Lattice gas on the trellis lattice, with a hard core, V₂, V₂′ and V₄

The infinite trellis lattice has sites (0,0), (0,1), repeated with periods (2,0) and (1,2), with metric R² = x² + 3y². Each site has an occupation n = 0 or 1, and H = Σ V nᵢnⱼ, counting each pair once, with couplings labelled by symmetry class. No two particles may form a pair of class 1.

class | R² | example | pairs per site
1 | 3 | (0,0) to (0,1) | 1/2
2 | 4 | (1,−1) to (0,0) | 1
2′ | 4 | (0,0) to (2,0) | 1
4 | 12 | (3,−1) to (0,0) | 1

Bound the least energy per site E₀ at each density θ from 0 to close packing, for (V₂, V₂′, V₄) = (4, 3, −1), (10, 7, 10), (5, 5, 2) and (6, 5, 1).

With spatial averages θ = ⟨n⟩ and P = ⟨nᵢnⱼ⟩, the energy per site is E = V₂P₂ + V₂′P₂′ + V₄P₄. An inequality that holds in every state of a small cluster can be averaged over all the cluster's symmetry images. That makes it a linear constraint on these moments in any configuration, periodic or not. Below, a, b, c, … are the values on a cluster's sites, in order, and brackets give the classes of their pairs. Coexisting domains of two structures attain the chord between their points (θ, E). Kanamori's method proves a chord to be E₀ by writing E minus the chord as a sum of nonnegative terms.

For (4, 3, −1), E = 4P₂ + 3P₂′ − P₄. A search of periodic cells suggests these structures, with moments (θ, P₂, P₂′, P₄):
I: the empty lattice; (0, 0, 0, 0); E = 0
II: particles only where 2x − y ≡ 0, 1 mod 6 (6-site cell); (1/3, 0, 0, 1/3); E = −1/3
III: particles only where x + 3y ≡ 0, 1, 2 mod 6 (12-site cell); (1/2, 1/6, 1/6, 1/2); E = 2/3

On the pair a (3,−1), b (0,0) [in class 4], L₁ = ⟨a(1−b)⟩ = θ − P₄ ≥ 0.
Chord I–II is exact, as E + θ = L₁ + 4P₂ + 3P₂′ ≥ 0.
On the triangle a (1,−1), b (−2,0), c (0,0) [ac in class 2; bc in 2′; ab in 4], the integer N = b+c−a has ⟨N⟩ = θ and ⟨N²⟩ = 3θ − 2P₂ + 2P₂′ − 2P₄, so N(N−1) ≥ 0 gives L₂ = θ − P₂ + P₂′ − P₄ ≥ 0.
On (1,−1), (0,0), (2,0) [ab, ac in 2; bc in 2′], (a+b+c−1)(a+b+c−2) ≥ 0 gives L₃ = 1 − 3θ + 2P₂ + P₂′ ≥ 0.
Chord II–III is exact, as E − (6θ − 7/3) = (1/3)L₁ + (2/3)L₂ + (7/3)L₃ ≥ 0.
On (0,0), (0,1) [excluded], L₄ = ⟨(1−a)(1−b)⟩ = 1 − 2θ ≥ 0.
Also 1/2 − θ = (1/2)L₄, so III is close-packed.

So at chemical potential μ the ground state has θ = 1/3 for −1 < μ < 6. A linear program at fixed θ also bounds E₀, starting from the range that the one-site moment leaves each term alone (Fréchet's inequalities). The table gives its bound at the θ of II and III as larger clusters are admitted, and the worst gap there, relative to |E| = 2/3 of III.

θ | 1/3 | 1/2 | gap
each term alone (Fréchet) | −1/3 | −1/2 | 175%
plus L on ≤ 2 sites | −1/3 | −1/2 | 175%
plus L on ≤ 3 sites | −1/3 | 2/3 | 0

For (10, 7, 10), E = 10P₂ + 7P₂′ + 10P₄. The candidates are:
I: θ = 0, E = 0
IV: particles only where 2x − y ≡ 3 mod 8 (4-site cell); (1/4, 0, 0, 0); E = 0
V: particles only where 4x + y ≡ 0, 3, 4, 9 mod 10 (10-site cell); (2/5, 1/5, 0, 0); E = 2
VI: particles only where y ≡ 1 mod 2 (2-site cell); (1/2, 0, 1/2, 0); E = 7/2

Chord I–IV is exact, as E = 10P₂ + 7P₂′ + 10P₄ ≥ 0.
On the rhombus a (−1,−1), b (1,−1), c (0,0), d (2,0) [ac, bc, bd in 2; ab, cd in 2′; ad in 4], N = a+b+c+d has ⟨N⟩ = 4θ and ⟨N²⟩ = 4θ + 6P₂ + 4P₂′ + 2P₄, so (N−1)(N−2) ≥ 0 gives L₅ = 1 − 4θ + 3P₂ + 2P₂′ + P₄ ≥ 0.
Chord IV–V is exact, as E − ((40/3)θ − 10/3) = (10/3)L₅ + (1/3)P₂′ + (20/3)P₄ ≥ 0.
On the sites of L₂, (a+b+c−1)(a+b+c−2) ≥ 0 gives L₆ = 1 − 3θ + P₂ + P₂′ + P₄ ≥ 0.
Chord V–VI is exact, as E − (15θ − 4) = 3L₅ + L₆ + 6P₄ ≥ 0.
So θ = 1/4 for 0 < μ < 40/3 and θ = 2/5 for 40/3 < μ < 15. At θ = 1/2 the linear program's bound, with Fréchet's inequalities always kept, drops from 7/2 to 10/3 without L₆. No other single L matters there.

For (5, 5, 2), E = 5P₂ + 5P₂′ + 2P₄. The candidates are:
I: θ = 0, E = 0
IV: θ = 1/4, E = 0
V: θ = 2/5, E = 1
VII: particles only where 2x − y ≡ 0, 3 mod 8 (4-site cell); (1/2, 1/4, 0, 1/4); E = 7/4

Chord I–IV is exact, as E = 5P₂ + 5P₂′ + 2P₄ ≥ 0.
Chord IV–V is exact, as E − ((20/3)θ − 5/3) = (5/3)L₅ + (5/3)P₂′ + (1/3)P₄ ≥ 0.
Chord V–VII is exact, as E − ((15/2)θ − 2) = (3/2)L₅ + (1/2)L₆ + (3/2)P₂′ ≥ 0.
So θ = 1/4 for 0 < μ < 20/3 and θ = 2/5 for 20/3 < μ < 15/2. At θ = 1/2 the linear program's bound drops from 7/4 to 5/3 without L₆. No other single L matters there.

For (6, 5, 1), E = 6P₂ + 5P₂′ + P₄. The candidates are:
I: θ = 0, E = 0
IV: θ = 1/4, E = 0
II: θ = 1/3, E = 1/3
VII: θ = 1/2, E = 7/4

Chord I–IV is exact, as E = 6P₂ + 5P₂′ + P₄ ≥ 0.
Chord IV–II is exact, as E − (4θ − 1) = L₅ + 3P₂ + 3P₂′ ≥ 0.
Chord II–VII is exact, as E − ((17/2)θ − 5/2) = (3/4)L₂ + (3/4)L₃ + (7/4)L₅ ≥ 0.
So θ = 1/4 for 0 < μ < 4 and θ = 1/3 for 4 < μ < 17/2. At θ = 1/2 the linear program's bound drops from 7/4 to 8/5 without L₃. No other single L matters there.

The searches whose results were kept took 0.5 s.